Building a superpotential for the Lennard-Jones (6,4) potential, one function at a time

In the continuum in three dimensions, H = −∇² + V(r) (ħ = 1, mass ½), with V(r) = 1000(2/r⁶ − 3/r⁴). Bound the lowest level E with ℓ = 0 and with ℓ = 1 by factorizing H. Errors are relative to the binding energy.

Bounds are rounded outwards (lower ones down, upper ones up). Errors come from the printed numbers, unless stated otherwise.

For ℓ = 0 and any φ(r), let A = d/dr − 1/r + φ. On reduced radial functions H = A†A + L, where L = V + φ′ + 2φ/r − φ², so E ≥ inf L (Barta), as A†A ≥ 0. If the solution of Au = 0 has a finite norm and energy, it gives the upper bound ⟨L⟩. Maximizing inf L is a convex problem. Of 29 candidate terms, each step adds the one that does best and can be rounded and proved in interval arithmetic, with near ties going to the shorter formula. A few of the others, picked by rank, are compared with it, using unrounded and uncertified optima. The tables give each step's bounds, L at a few radii, and the time to round and prove the lower bound. Errors are measured from the middle of the node count's interval.

1. Alone, r e^(−4r²) leaves an error of 11%. Using e^(−5r) instead would make it about the same, and using r/√(25 + r²) instead would make it about the same. With φ = −136r e^(−4r²), L = 2000/r⁶ − 3000/r⁴ − 408e^(−4r²) + 1088r²e^(−4r²) − 18496r²e^(−8r²) ≥ −994, tightest at r ≈ 1.0.
2. Adding r e^(−0.04r²) removes 95% of the error. That gain would be 99% as large with r e^(−0.2r), 95% with e^(−0.2r) and 88% with 1/r³. With φ = −749r e^(−4r²) + 13.04r e^(−0.04r²), L = 2000/r⁶ − 3000/r⁴ + 39.12e^(−0.04r²) − 1.0432r²e^(−0.04r²) − 170.0416r²e^(−0.08r²) − 2247e^(−4r²) + 5992r²e^(−4r²) + 19533.92r²e^(−4.04r²) − 561001r²e^(−8r²) ≥ −899, tightest at r ≈ 0.87 and 1.1.
3. Adding r e^(−5r) removes 27% of the error. That gain would be 81% as large with e^(−5r), 49% with 1/(0.2 + r) and 16% with r e^(−0.25r²). With φ = −659r e^(−4r²) + 13.95r e^(−0.04r²) − 391r e^(−5r), φ′ = 659(8r² − 1)e^(−4r²) + 0.558(25 − 2r²)e^(−0.04r²) + 391(5r − 1)e^(−5r) and L ≥ −897.7, tightest at r ≈ 0.89 and 1.0.
4. Adding e^(−2r) removes 70% of the error. That gain would be about as large with r e^(−0.25r²). With φ = −171r e^(−4r²) + 13.8r e^(−0.04r²) − 3885r e^(−5r) + 110.24e^(−2r), φ′ = 171(8r² − 1)e^(−4r²) + 0.552(25 − 2r²)e^(−0.04r²) + 3885(5r − 1)e^(−5r) − 220.48e^(−2r) and L ≥ −895.2, tightest at r ≈ 0.95 and 1.1.
5. Adding e^(−5r) removes 92% of the error. That gain would be 93% as large with 1/r³. With φ = 389r e^(−4r²) + 13.86r e^(−0.04r²) − 2796r e^(−5r) + 142.64e^(−2r) − 3275.4e^(−5r), φ′ = 389(1 − 8r²)e^(−4r²) + 0.5544(25 − 2r²)e^(−0.04r²) + 2796(5r − 1)e^(−5r) − 285.28e^(−2r) + 16377e^(−5r) and L ≥ −894.226, tightest at r ≈ 0.96 and 1.1.

A validated node count gives −894.1425 < E < −894.1424.
step | lower | error | upper | error | L(0.9) | L(0.96) | L(1) | L(1.1) | time
1 | −994 | 11% | u ∉ L² | – | −814 | −973 | −994 | −914 | 20 ms
2 | −899 | 0.54% | u ∉ L² | – | −896.1 | −893.7 | −896.2 | −895.6 | 70 ms
3 | −897.7 | 0.40% | u ∉ L² | – | −897.6 | −896.1 | −896.9 | −893.5 | 0.1 s
4 | −895.2 | 0.12% | u ∉ L² | – | −891.7 | −895.0 | −894.5 | −895.1 | 0.2 s
5 | −894.226 | 0.0093% | u ∉ L² | – | −894.107 | −894.225 | −894.206 | −894.219 | 0.3 s

Refitting without one term multiplies the final unrounded error by 8.7 (r e^(−4r²)), 9.1 (r e^(−0.04r²)), 45 (r e^(−5r)), 36 (e^(−2r)) and 12 (e^(−5r)). At step 5 the dual optimum (uncertified), the lowest-energy distribution that these terms can't rule out, puts probabilities 0.0065, 0.5158, 0.4774 and 0.0003 at r ≈ 0.8123, 0.9675, 1.102 and 3.446. Its ⟨r⟩ ≈ 1.03 and ⟨V⟩ ≈ −946 compare with the true 1.03 and −945.

For ℓ = 1, L = V + φ′ + 4φ/r − φ².

1. Alone, r/(25 + r²) leaves an error of 11%. Using r/√(25 + r²) instead would make it about the same, and using r e^(−0.04r²) instead would make it about the same. With φ = 63r/(25 + r²), L = 2000/r⁶ − 3000/r⁴ + 315/(25 + r²) − 4095r²/(25 + r²)² ≥ −994, tightest at r ≈ 1.0.
2. Adding r e^(−4r²) removes 86% of the error. That gain would be 73% as large with e^(−5r). With φ = 304r/(25 + r²) − 669r e^(−4r²), L = 2000/r⁶ − 3000/r⁴ + 1520/(25 + r²) − 93024r²/(25 + r²)² − 3345e^(−4r²) + 5352r²e^(−4r²) + 406752r²e^(−4r²)/(25 + r²) − 447561r²e^(−8r²) ≥ −906, tightest at r ≈ 1.0.
3. Adding r e^(−0.04r²) removes 68% of the error. That gain would be 99% as large with r/√(25 + r²). The term r/(25 + r²) drops out. With φ = −737r e^(−4r²) + 13.82r e^(−0.04r²), L = 2000/r⁶ − 3000/r⁴ + 69.1e^(−0.04r²) − 1.1056r²e^(−0.04r²) − 190.9924r²e^(−0.08r²) − 3685e^(−4r²) + 5896r²e^(−4r²) + 20370.68r²e^(−4.04r²) − 543169r²e^(−8r²) ≥ −896.6, tightest at r ≈ 0.87 and 1.1.

A validated node count gives −892.24 < E < −892.23.
step | lower | error | upper | error | L(0.9) | L(0.96) | L(1) | L(1.1) | time
1 | −994 | 11% | ∞ | – | −802 | −971 | −994 | −915 | 20 ms
2 | −906 | 1.5% | ∞ | – | −881 | −903 | −906 | −887 | 60 ms
3 | −896.6 | 0.49% | u ∉ L² | – | −894.6 | −892.1 | −894.2 | −893.4 | 80 ms

At step 2 the dual optimum (uncertified), the lowest-energy distribution that these terms can't rule out, puts probabilities 0.953 and 0.047 at r ≈ 0.991 and 5.03. Its ⟨r⟩ ≈ 1.18 and ⟨V⟩ ≈ −952 compare with the true 1.03 and −945.